Exactly solvable pieces for the spin-3/2 Heisenberg model on a modulated square lattice, J = (1, 1/3, −1)

Spins 3/2 sit on an infinite square lattice with a periodic pattern of couplings. Its 2D cell has eight sites (A1 to A4, B1 to B4), and B2(−1,0) is B2 shifted by (−1,0) cells. Each cell's 16 bonds form three symmetry classes:
class 1, J₁ = 1: A1–A2, A1–A4, A2–A3, A3–A4 (making squares)
class 2, J₂ = 1/3: A1–B2(−1,0), A1–B3, A2–B1, A2–B4(0,−1), A3–B2, A3–B3(1,0), A4–B1(0,1), A4–B4 (making squares)
class 3, J₃ = −1: B1–B2(−1,−1), B1–B3, B2–B4, B3–B4(−1,−1) (making squares)
H = Σ J Sᵢ·Sⱼ counts each bond once, with ħ = 1. Bound the ground-state energy per site, e.

Decimal bounds are rounded outwards (lower ones down, upper ones up). Gaps and percentages come from the printed numbers.

Let cₖ be the mean of ⟨S·S⟩ over class k. The classes have 1/2, 1 and 1/2 bonds per site, so e = (1/2)c₁ + (1/3)c₂ − (1/2)c₃. An operator inequality on a small piece, averaged over its symmetry copies, constrains c₁, c₂ and c₃ in any state. Minimizing e under such constraints gives a lower bound. A piece's sites are numbered as listed, and a sum of spins shares its letter with its quantum number.

Single bonds allow −15/4 ≤ c₁, c₂, c₃ ≤ 9/4, so e ≥ −17/4, with the optimum c = (−15/4, −15/4, 9/4).

Stars.
(a) On the three-arm star {A1, A2, A4, B3}, K = S₂+S₃+S₄ and T = S₁+K give S₁·K = (1/2)T(T+1) − (1/2)K(K+1) − 15/8, with minimum −33/4 at (K, T) = (9/2, 3) (next −27/4 at (7/2, 2), then −21/4 at (5/2, 1)). Its bonds 1–2, 1–3 (class 1) and 1–4 (class 2) give 2c₁ + c₂ ≥ −33/4, which the last optimum's −45/4 violates.
(b) On the four-arm star {A1, A2, A4, B3, B2(−1,0)}, K = S₂+S₃+S₄+S₅ and T = S₁+K give S₁·K = (1/2)T(T+1) − (1/2)K(K+1) − 15/8, with minimum −21/2 at (K, T) = (6, 9/2) (next −9 at (5, 7/2), then −15/2 at (4, 5/2)). Its bonds 1–2, 1–3 (class 1) and 1–4, 1–5 (class 2) give 2c₁ + 2c₂ ≥ −21/2, which the last optimum's −15 violates.
By c₃ ≤ 9/4, (a) and (b), e = (1/2)(−c₃) + (1/6)(2c₁ + c₂) + (1/12)(2c₁ + 2c₂) ≥ −9/8 − 11/8 − 7/8 = −27/8, now at c = (−3, −9/4, 9/4).

Complete multipartite pieces.
(c) On the square {A1, A3, A2, A4} (opposite corners first), K = S₁+S₂, L = S₃+S₄ and T = K+L give K·L = (1/2)T(T+1) − (1/2)L(L+1) − (1/2)K(K+1), with minimum −12 at (K, L, T) = (3, 3, 0) (next −11 at (3, 3, 1)). Its four bonds of class 1 give 4c₁ ≥ −12, which the last optimum's −12 just meets.
They gain nothing, as c = (−3, −9/4, 9/4) still satisfies all 4 inequalities kept for these pieces. The others aren't listed here.

Trial states give upper bounds.
Point the spins in a plane, with A1 at 0°, A2 at 195°, A3 at 0°, A4 at 195°, B1 at 90°, B2 at 105°, B3 at 105°, B4 at 90° in every cell. Then c₁ = (9/4)cos 165°, c₂ = (9/4)cos 105° and c₃ = (9/4)cos 15°, so e ≤ −2.3674.
Put A2 and A4 down and A1, A3, B1, B2, B3 and B4 up in every cell. Then 4 of 4, 4 of 8 and 0 of 4 bonds are antiparallel, so c = (−9/4, 0, 9/4) and e ≤ −9/4 = −2.25.
On each antiparallel bond of class 1, with i up and j down, now apply exp(−2iθ SˣᵢSʸⱼ), and write s = sin θ, u = cos θ. These gates commute, and a partner of spin S shortens a site's mean spin by u^(2S). Summing 2S over a site's partners gives m = 6 (A1, A2, A3, A4) and 0 (B1, B2, B3, B4). With g = uᵐ⁻¹, a gated bond's ⟨S·S⟩ is multiplied by gᵢgⱼ + s(gᵢ + gⱼ), and any other's by u^(2S) for each partner that its ends don't share:
  c₁ = −(9/4)u¹⁰ − (9/2)su⁵
  c₂ = 0
  c₃ = 9/4
At s = 0.18, c ≈ (−2.6543, 0, 2.25) and e ≤ −2.4521.
Or isolate the square {A1, A3, A2, A4} and the square {B1, B4(−1,−1), B3, B2(−1,−1)}, repeated in every cell. Rotation-averaged ground states make all other bonds vanish. On {A1, A3, A2, A4}, the levels are those of (c). On {B1, B4(−1,−1), B3, B2(−1,−1)}, K = S₁+S₂, L = S₃+S₄ and T = K+L give −K·L = −(1/2)T(T+1) + (1/2)L(L+1) + (1/2)K(K+1), with minimum −9 at (K, L, T) = (3, 3, 6). So e ≤ (−12 − 9)/8 = −21/8 = −2.625.

Each row keeps the pieces above it, except in the last column. Gaps run from the exact fractions above to the −21/8 of the product of pieces, relative to its magnitude.
pieces added | inequalities kept for these pieces (the strongest for each left side) | e ≥ | gap | e ≥ from these and single bonds
single bonds | 6 | −4.2500 | 62% | −4.2500
stars | 9 | −3.3750 | 29% | −3.3750
complete multipartite pieces | 4 | −3.3750 | 29% | −3.6250
The last column also rests on:
  4c₂ ≥ −12, from equal weights on the square {A1, A3(−1,0), B3, B2(−1,0)} (opposite corners first)
  for complete multipartite pieces, e = (1/2)(−c₃) + (1/8)(4c₁) + (1/12)(4c₂) ≥ −9/8 − 3/2 − 1 = −29/8
Of the inequalities kept in all rows together, nine aren't printed above, as no bound in the table needs them.

So −3.3750 ≤ e ≤ −2.6250. The product of pieces, with c = (−3, 0, 9/4), leaves slack 0 in c₃ ≤ 9/4, 9/4 in (a) and 9/2 in (b). Multiplied by 1/2, 1/6 and 1/12, that is 0%, 50% and 50% of the gap of 3/4. With e ≤ −21/8, single bonds and the lettered inequalities force −3.000 ≤ c₁ ≤ −0.500; c₂ ≤ 0.000; c₃ ≥ 0.750.

Varying J₂ alone also uses:
  2c₂ ≥ −6, from equal weights on the two-arm star {A1, B3, B2(−1,0)}
The bound is then a broken line:
J₂ | optimal c | e ≥
0 to 1/2 | (−3, −9/4, 9/4) | −21/8 − (9/4)J₂
1/2 to 2 | (−9/4, −3, 9/4) | −9/4 − 3J₂